Ising star of four spins with a staggered mode

With Pauli matrices X, Y, Z, and no cut-off on the quanta, whose energy is the unit,
H = h + a†a + gV(a + a†), g = 0.6,
h = 0.5(X₁ + X₂ + X₃ + X₄) − 0.25(Z₁Z₂ + Z₁Z₃ + Z₁Z₄),
V = Z₁ − Z₂ − Z₃ − Z₄.
Enclose the lowest energy E.

Bounds are rounded outwards (lower ones down, upper ones up). Gaps come from the printed numbers.

h has the lowest level −2.095. With |A|² = A†A, dropping |a + gV|² leaves h − 0.36V² ≥ −5.320, where
V² = 4 − 2(Z₁Z₂ + Z₁Z₃ + Z₁Z₄ − Z₂Z₃ − Z₂Z₄ − Z₃Z₄).
The bound ignores the commutators
C = [h, V] = −i(Y₁ − Y₂ − Y₃ − Y₄),
D = [V, C] = −2(X₁ + X₂ + X₃ + X₄),
C†C = 4 − 2(Y₁Y₂ + Y₁Y₃ + Y₁Y₄ − Y₂Y₃ − Y₂Y₄ − Y₃Y₄).

Eigenstates have ⟨[H, Va]⟩ = ⟨(C − V)a − gV²⟩ = 0. Adding cg times this and its adjoint turns the square into |a + g(1 − c)V − gcC|², and leaves h − g²[(1 + c²)V² − c(1 − c)D + c²C†C]. Its lowest level, a lower bound on E for any c, is at least −5.304 at c = 0.02, −5.299 at 0.03, −5.293 at 0.05, −5.306 at 0.1 and −5.362 at 0.15 (near the best of eleven values tried, 6 ms in all). For c = 0.05 the operator is
h − 0.3609V² + 0.0171D − 0.0009C†C = −1.4472 + 0.4658(X₁ + X₂ + X₃ + X₄) + 0.0018(Y₁Y₂ + Y₁Y₃ + Y₁Y₄ − Y₂Y₃ − Y₂Y₄ − Y₃Y₄) + 0.4718(Z₁Z₂ + Z₁Z₃ + Z₁Z₄) − 0.7218(Z₂Z₃ + Z₂Z₄ + Z₃Z₄).

The adiabatic bound works with the coordinate q = (a + a†)/2 instead. The zero-point energy of an oscillator of frequency κ gives a†a ≥ (1 − κ²)q² − (1 − κ)/2, and what is left can be minimized at each q. The lowest level of h + 1.2qV is concave in q, so it lies above its chords, and its slope is at most 4.8 in size. At q = 0, ±0.4, …, ±2.8 it is at least −2.096, −2.623, −3.844, −5.466, −7.25, −9.096, −10.969, −12.858. With κ = 0.05 the worst piece is 0.269 − 4.6825q + 0.9975q² − 0.475, at q ≈ 2.347, so E ≥ −5.702. A finer and wider grid gives −5.701 at κ = 0.05, and a coherent state at q = 2.4 gives E ≤ −5.208.

Ritz gives −2.611 with 1 quantum, −3.131 with 2, −4.101 with 4, −5.001 with 8 and −5.22227 with 16. From below, E ≥ x if every 16×16 pivot Fₙ = h + n − x − (n + 1)g²VFₙ₊₁⁻¹V is positive, where a completed square shows Fₙ ≥ n/2 for large n. With that and Ritz at 39 quanta, E is in [−5.2228379, −5.2228378] (40 ms). Relative to the shift from h's level (≈ 3.13) the gaps are 3.1% (square), 2.2% (commutator) and 15% (adiabatic).

uncertified means | h | V² | D | C†C
lowest level at c = 0 | 0.003 | 14.79 | 2.64 | 2.76
at c = 0.05 | 0.07 | 14.98 | 2.41 | 2.92
Ritz state, with ⟨a†a⟩ ≈ 5.5 | 0.28 | 15.42 | 1.70 | 4.01

As g varies, with the lower bounds on the left:
g | square | commutator (c) | adiabatic (κ) | E | coherent state
0.15 | −2.166 | −2.146 (0.25) | −2.160 (0.88) | [−2.128, −2.127] | −2.095
0.3 | −2.431 | −2.347 (0.25) | −2.394 (0.5) | [−2.261, −2.260] | −2.095
0.45 | −3.242 | −3.153 (0.15) | −3.384 (0.1) | [−2.975, −2.974] | −2.905
0.6 | −5.320 | −5.293 (0.05) | −5.701 (0.05) | [−5.223, −5.222] | −5.208
0.9 | −12.324 | −12.316 (0.02) | −12.793 (0) | [−12.294, −12.293] | −12.284
1.2 | −22.351 | −22.347 (0.01) | −22.835 (0) | [−22.336, −22.335] | −22.332